Testing a trial state with one node for a three-term power-law potential in three dimensions

(a) A particle in three dimensions has H = −∇² + V with V = r³/4 − 2r + 2/r² (ħ²/2m = 1). E₀ < E₁ < … are its levels among radial states. Here ∇²ψ = ψ″ + 2ψ′/r, with weight r². The state ψ = (r − 7/3)φ with φ = r e^(−3r/2) has as many nodes as the eigenfunction of E₁, and mean energy C. Prove or refute the claim E₁ ≤ C.
(b) A particle in three dimensions has H = −∇² + V with V = r³/4 − 2r + 6/r² (ħ²/2m = 1). E₀ < E₁ < … are its levels with angular momentum ℓ = 2. Writing ψ = r²Yf(r), with Y a spherical harmonic, makes f a radial function in 7 dimensions, with ∇²f = f″ + 6f′/r and weight r⁶. The state f = (r − 8/3)φ with φ = r e^(−2r) has as many nodes as the eigenfunction of E₁, and mean energy C. Prove or refute the claim E₁ ≤ C.

Bounds are rounded outwards (lower ones down, upper ones up), and C is rounded towards E₁. Gaps and percentages come from the rounded numbers as printed.

(a) The variational principle covers the trial state only if it is orthogonal to the exact lowest state. Here ψ′/φ = −3r/2 + 11/2 − 7/(3r). Averaging over the normalized φ², ⟨rⁿ⁺¹⟩/⟨rⁿ⟩ = (n + 5)/3, so ⟨1/r²⟩ = 3/4, ⟨1/r⟩ = 3/4, ⟨r⟩ = 5/3, ⟨r²⟩ = 10/3, ⟨r³⟩ = 70/9, ⟨r⁴⟩ = 560/27 and ⟨r⁵⟩ = 560/9. Then
  norm = ⟨r² − 14r/3 + 49/9⟩ = 10/3 − 70/9 + 49/9 = 1
  kinetic = ⟨9r²/4 − 33r/2 + 149/4 − 77/(3r) + 49/(9r²)⟩ = 15/2 − 55/2 + 149/4 − 77/4 + 49/12 = 25/12
  potential = ⟨r⁵/4 − 7r⁴/6 − 23r³/36 + 28r²/3 − 98r/9 + 2 − 28/(3r) + 98/(9r²)⟩ = 140/9 − 1960/81 − 805/162 + 280/9 − 490/27 + 2 − 7 + 49/6 = 68/27
so C = (25/12 + 68/27) = 497/108 > 4.60.

The isotonic potential V₀ = 4r²/9 + 2/r² has levels eₙ = (2/3)(4n + 5). Since
  V − V₀ + 47/12 = r³/4 − 4r²/9 − 2r + 47/12 = (r − 7/3)²(r/4 + 23/32) + (1/288)(r − 1)² ≥ 0
min–max gives E₁ ≥ 6 − 47/12 = 25/12.

A second Ritz value is always an upper bound. Take φ = r⁴ e^(−3r) and the orthogonal χ = (r − 11/6)φ. Matrix elements are taken as (g, Hh) = ∫(g′h′ + Vgh). Averaging over the normalized φ², ⟨rⁿ⁺¹⟩/⟨rⁿ⟩ = (n + 11)/6, so ⟨1/r²⟩ = 2/5, ⟨1/r⟩ = 3/5, ⟨r⟩ = 11/6, ⟨r²⟩ = 11/3, ⟨r³⟩ = 143/18, ⟨r⁴⟩ = 1001/54 and ⟨r⁵⟩ = 5005/108. Then
  (φ, Hφ) = ⟨r³/4 − 2r + 9 − 24/r + 18/r²⟩ = 143/72 − 11/3 + 9 − 72/5 + 36/5 = 43/360
  (φ, Hχ) = ⟨r⁴/4 − 11r³/24 − 2r² + 38r/3 − 87/2 + 66/r − 33/r²⟩ = 1001/216 − 1573/432 − 22/3 + 209/9 − 87/2 + 198/5 − 66/5 = −157/720
  (χ, Hχ) = ⟨r⁵/4 − 11r⁴/12 − 167r³/144 + 49r²/3 − 1255r/18 + 625/4 − 484/(3r) + 121/(2r²)⟩ = 5005/432 − 11011/648 − 23881/2592 + 539/9 − 13805/108 + 625/4 − 484/5 + 121/5 = 14189/12960
  ‖χ‖² = ⟨r² − 11r/3 + 121/36⟩ = 11/3 − 121/18 + 121/36 = 11/36
The Ritz values solve (E − 43/360)(E − 14189/3960) = 24649/158400, so E₀ ≤ 7331/3960 − √((381/220)² + 24649/158400) < 0.08 and E₁ ≤ 7331/3960 + √((381/220)² + 24649/158400) < 3.63. That is less than C, so the claim is true here.

So 2.08 ≤ E₁ ≤ 3.63, a gap of 48% of the spacing E₁ − E₀ (3.23). Numerically (uncertified) E₁ ≈ 3.201. On the same scale the lower bound misses it by 35%, and the upper by 13%.

(b) Here f′/φ = −2r + 22/3 − 8/(3r). Averaging over the normalized φ², ⟨rⁿ⁺¹⟩/⟨rⁿ⟩ = (n + 9)/4, so ⟨1/r²⟩ = 2/7, ⟨1/r⟩ = 1/2, ⟨r⟩ = 9/4, ⟨r²⟩ = 45/8, ⟨r³⟩ = 495/32, ⟨r⁴⟩ = 1485/32 and ⟨r⁵⟩ = 19305/128. Then
  norm = ⟨r² − 16r/3 + 64/9⟩ = 45/8 − 12 + 64/9 = 53/72
  kinetic = ⟨4r² − 88r/3 + 580/9 − 352/(9r) + 64/(9r²)⟩ = 45/2 − 66 + 580/9 − 176/9 + 128/63 = 431/126
  potential = ⟨r⁵/4 − 4r⁴/3 − 2r³/9 + 32r²/3 − 128r/9 + 6 − 32/r + 128/(3r²)⟩ = 19305/512 − 495/8 − 55/16 + 60 − 32 + 6 − 16 + 256/21 = 27773/10752
so C = (431/126 + 27773/10752)/(53/72) = 27665/3392 > 8.15.

The isotonic potential V₀ = 9r²/16 + 6/r² has levels eₙ = (3/4)(4n + 9). Since
  V − V₀ + 37/8 = r³/4 − 9r²/16 − 2r + 37/8 = (r − 5/2)²(r/4 + 7/16) + (1/4)(r − 11/4)² ≥ 0
min–max gives E₁ ≥ 39/4 − 37/8 = 41/8.

Take φ = r⁸ e^(−5r) and the orthogonal χ = (r − 23/10)φ. Averaging over the normalized φ², ⟨rⁿ⁺¹⟩/⟨rⁿ⟩ = (n + 23)/10, so ⟨1/r²⟩ = 50/231, ⟨1/r⟩ = 5/11, ⟨r⟩ = 23/10, ⟨r²⟩ = 138/25, ⟨r³⟩ = 69/5, ⟨r⁴⟩ = 897/25 and ⟨r⁵⟩ = 24219/250. Then
  (φ, Hφ) = ⟨r³/4 − 2r + 25 − 80/r + 70/r²⟩ = 69/20 − 23/5 + 25 − 400/11 + 500/33 = 1741/660
  (φ, Hχ) = ⟨r⁴/4 − 23r³/40 − 2r² + 148r/5 − 285/2 + 262/r − 161/r²⟩ = 897/100 − 1587/200 − 276/25 + 1702/25 − 285/2 + 1310/11 − 1150/33 = −241/1320
  (χ, Hχ) = ⟨r⁵/4 − 23r⁴/20 − 271r³/400 + 171r²/5 − 10779r/50 + 2441/4 − 782/r + 3703/(10r²)⟩ = 24219/1000 − 20631/500 − 18699/2000 + 23598/125 − 247917/500 + 2441/4 − 3910/11 + 2645/33 = 19859/13200
  ‖χ‖² = ⟨r² − 23r/5 + 529/100⟩ = 138/25 − 529/50 + 529/100 = 23/100
The Ritz values solve (E − 1741/660)(E − 19859/3036) = 58081/400752, so E₀ ≤ 23223/5060 − √((14813/7590)² + 58081/400752) < 2.61 and E₁ ≤ 23223/5060 + √((14813/7590)² + 58081/400752) < 6.58. That is less than C, so the claim is true here.

So 5.12 ≤ E₁ ≤ 6.58, a gap of 39% of the spacing E₁ − E₀ (3.77). Numerically (uncertified) E₁ ≈ 6.304. On the same scale the lower bound misses it by 31%, and the upper by 7.3%.